Rydberg blockade on a king's graph with vacancies (17 atoms), at detuning Δ = 2

17 atoms sit on a square grid of spacing 1 (dots are empty):
  .  .  .  1  2
  3  4  5  6  7
  8  .  9 10  .
 11 12 13  . 14
  . 15  . 16 17
A radius of 1.6 blockades 34 pairs. No such pair may be doubly excited. In units of half the Rabi frequency, H = −Σ σˣᵢ − Δk on the allowed configurations, where k counts excited atoms and Δ = 2. Bound the lowest energy E₀.

Bounds, including those on Hψ/ψ, ⟨k⟩ and the cliques' levels, are rounded outwards (lower ones down, upper ones up). Widths come from the printed bounds.

Keeping the blockade only inside the cliques {1,2,6,7}, {3,4,8}, {5,9,10}, {11,12,15}, {13}, {14,16,17} enlarges the space, which can only lower the energy. Each clique is then a superatom whose drive grows as √size, with lowest level −(2 + √(4 + 4×4))/2 > −3.237, −(2 + √(4 + 4×3))/2 = −3 and −(2 + √(4 + 4×1))/2 > −2.415, so E₀ ≥ −3.237 − 4×3 − 2.415 = −17.652.

Off-diagonal elements are ≤ 0, so E₀ ≥ min Hψ/ψ for any ψ > 0 (Barta). The N(k) configurations with k excitations leave at most F(k) atoms free to be excited. Take ψ = 1.04ᵏ. Then Hψ/ψ (last column) is lowest for an excited set that leaves the most free:
k | N | such a set | its free atoms | F | −k/1.04 − 2k − 1.04F ≥
0 | 1 | {} | {1…17} | 17 | −17.68
1 | 17 | {3} | {1,2,5,6,7,9…17} | 14 | −17.53
2 | 102 | {3,11} | {1,2,5,6,7,9,10,13,14,16,17} | 11 | −17.37
3 | 268 | {3,11,17} | {1,2,5,6,7,9,10,13} | 8 | −17.21
4 | 301 | {3,11,13,14} | {1,2,5,6,7} | 5 | −17.05
5 | 111 | {2,3,5,11,13} | {14,17} | 2 | −16.89
6 | 4 | {2,3,5,11,13,14} | {} | 0 | −17.77
So this ψ gives E₀ ≥ −17.77. From above, ψ = 1.2ᵏ weights the rows by N×1.44ᵏ ≈ 1, 24.5, 212, 800, 1294, 687, 35.7. The unrounded weights give ⟨k⟩ ≥ 3.822, so E₀ ≤ −(2 + 2/1.2)⟨k⟩ ≤ −14.01.

Now let ψ be any function of k. Barta gives E₀ ≥ −17.14 if every ratio r(k) = ψ(k+1)/ψ(k) has F(k)r(k) ≤ 17.14 − 2k − k/r(k−1). Rounding each down:
  r(0) = 17.14/17 → 1.008
  r(1) = (17.14 − 2 − 1/1.008)/14 → 1.01
  r(2) = (17.14 − 4 − 2/1.01)/11 → 1.014
  r(3) = (17.14 − 6 − 3/1.014)/8 → 1.022
  r(4) = (17.14 − 8 − 4/1.022)/5 → 1.045
  r(5) = (17.14 − 10 − 5/1.045)/2 → 1.177
and finally 17.14 − 12 − 6/1.177 ≈ 0.042 ≥ 0. This is a tridiagonal eigenproblem with squared off-diagonals (k+1)F(k) = 17, 28, 33, 32, 25, 12. Rayleigh's upper bound replaces F(k) by its mean (k+1)N(k+1)/N(k), giving 17, 2²×102/17 ≈ 24.0, 3²×268/102 ≈ 23.6, 4²×301/268 ≈ 18.0, 5²×111/301 ≈ 9.22, 6²×4/111 ≈ 1.30.

Barta's and Rayleigh's bounds, each optimized separately, with parameters counted after symmetry and widths relative to the 3.2158 that driving provably gains below −12:
  ψ(k), from the two tridiagonal eigenvalues (6 parameters): [−17.1316, −14.1226], 94%
  a factor per excited atom (17 parameters, 0.1 s): [−16.5493, −15.2046], 42%
  × a function of k (22 parameters): [−15.9344, −15.2071], 23%
  × a factor per free atom (36 parameters, 0.3 s): [−15.3396, −15.2148], 3.9%
  × pair factors at distance 2 in the blockade graph (69 parameters, 1 s): [−15.2853, −15.2150], 2.2%
  eigenvector (all 804 configurations): [−15.2159, −15.2158]

Elsewhere ψ(k) gives [−3.66, −3.42] at Δ = −4, [−9.82, −8.16] at Δ = 0 and [−120.61, −120.06] at Δ = 20. For large Δ the ends approach −6Δ − 12/Δ and −6Δ − 1.30/Δ.